A particle in a dodecomino with one partition

· · · A ·
B C D E F
G H I J ·
· · K L ·

A to L are unit squares. A wall of zero thickness stands between I and J. Bound the lowest eigenvalue λ of the continuum −∇² in the lettered region, with ψ = 0 on its walls. Is the five-point finite-difference eigenvalue a bound here?

Bounds are rounded outwards (lower ones down, upper ones up). Gaps and percentages come from the printed bounds.

Enlarging the region lowers λ, so the enclosing 5×4 box gives λ ≥ π²(1/25 + 1/16) ≥ 1.011. Rounding it into a disc of the same area 12 also lowers it (Faber–Krahn), so λ ≥ 2.4048²π/12 ≥ 1.514. Along a wall-to-wall chord of length ℓ, the kinetic energy is at least π²/ℓ² per unit probability. Summed over the axis-parallel chords through a point, 1/ℓ² is 1/25 + 1/16 = 41/400 in E; 1/25 + 1/9 = 34/225 in D; 1/9 + 1/9 = 2/9 in I; 1/25 + 1/4 = 29/100 in B and C; 1/16 + 1/4 = 5/16 in L; 1/9 + 1/4 = 13/36 in G, H and K; and no less in A, F and J. So λ ≥ 41π²/400 ≥ 1.011.

The inscribed 3×2 rectangle BCDGHI gives λ ≤ 13π²/36 ≤ 3.565. A better trial state mixes the normalized ground states of three rectangles, each extended by zero: u₁ on BCDGHI (3×2, level 3.565), u₂ on BCDEF (5×1, level 10.27) and u₃ on DIK (1×3, level 10.97). Where they overlap, (∫uᵢuⱼ, ∫∇uᵢ·∇uⱼ) is (0.439, 1.26) for u₁u₂; (0.290, 0.637) for u₁u₃; (0.202, 0.302) for u₂u₃. These are rounded to the safe side, and ψ = 50u₁ + 2u₂ + 3u₃ has ∫ψ² ≥ 2690.224 and ∫|∇ψ|² ≤ 9499.034, so λ ≤ 3.531.

Hersch's method gives each shared edge its own number p, and adds p∫ψ² over that edge to the energy on one side and −p∫ψ² on the other, which changes nothing in total. Each square then separates into intervals with these Robin coefficients at their ends (∞ at walls), and λ is at least the lowest square's level. The table gives each interval's two coefficients and its ground state, with rounded constants and coordinates measured within the square, and adds up the exact levels, each rounded down.

square | x ends: ground state | y ends: ground state | level ≥
A | (∞, ∞): sin(πx) | (−2.61, ∞): sinh(2.58(1−y)) | 9.86 − 6.66 = 3.20
B | (∞, −0.76): sin(0.828x) | (0.02, ∞): sin(1.58(1−y)) | 0.68 + 2.50 = 3.18
C | (0.76, 0.33): cos(0.982x − 0.66) | (−0.12, ∞): sin(1.49(1−y)) | 0.96 + 2.22 = 3.18
D | (−0.33, 0.84): sin(0.446(1−x) + 0.49) | (0.28, ∞): sin(1.73(1−y)) | 0.19 + 2.99 = 3.18
E | (−0.84, 2.61): sinh(0.517(1−x) + 0.20) | (2.4, 2.61): cos(1.86y − 0.91) | −0.27 + 3.46 = 3.19
F | (−2.61, ∞): sinh(2.58(1−x)) | (∞, ∞): sin(πy) | −6.66 + 9.86 = 3.20
G | (∞, −0.73): sin(0.876x) | (∞, −0.02): sin(1.56y) | 0.76 + 2.42 = 3.18
H | (0.73, −0.08): cos(0.695x − 0.81) | (∞, 0.12): sin(1.64y) | 0.48 + 2.70 = 3.18
I | (0.08, ∞): sin(1.62(1−x)) | (1.49, −0.28): sin(0.747y + 0.46) | 2.62 + 0.55 = 3.17
J | (∞, ∞): sin(πx) | (−1.89, −2.4): cosh(2.58y − 0.93) | 9.86 − 6.68 = 3.18
K | (∞, 1.57): sin(2.19x) | (∞, −1.49): sinh(1.27y) | 4.80 − 1.63 = 3.17
L | (−1.57, ∞): sinh(1.38(1−x)) | (∞, 1.89): sin(2.27y) | −1.92 + 5.13 = 3.21

Hence λ ≥ 3.17, set by I and K. Subdividing tightens this. Each row below uses the optimal p on its grid for the lower bound, and Rayleigh–Ritz with piecewise biquadratic functions for the upper one. Graded parts grow as 1:3:5:… from both ends.

parts per side | numbers p | functions | lower | upper | gap/upper | time
1 | 14 | 28 | 3.18 | 3.44 | 7.6% | 8 ms
2 equal | 76 | 152 | 3.27 | 3.41 | 4.1% | 20 ms
4 equal | 344 | 688 | 3.331 | 3.391 | 1.8% | 40 ms
8 equal | 1456 | 2912 | 3.358 | 3.386 | 0.83% | 0.1 s
8 graded | 1456 | 2912 | 3.370 | 3.383 | 0.38% | 0.1 s
16 graded | 5984 | 11968 | 3.3781 | 3.3819 | 0.11% | 0.7 s

The certificate's 3.17 closes 89% of the gap between Faber–Krahn's 1.514 and the upper bound 3.3819.

On a box, the five-point Laplacian always underestimates λ. On this region it gives, in floating point:

spacing | inner points | eigenvalue | verdict
1/2 | 28 | 3.3429 | too low
1/3 | 78 | 3.3913 | too high
1/4 | 152 | 3.4016 | too high
1/6 | 372 | 3.4028 | too high
1/8 | 688 | 3.4001 | too high
1/12 | 1608 | 3.3955 | too high
1/16 | 2912 | 3.3925 | too high
1/24 | 6672 | 3.3891 | too high

It errs on both sides, so it is no bound of either kind.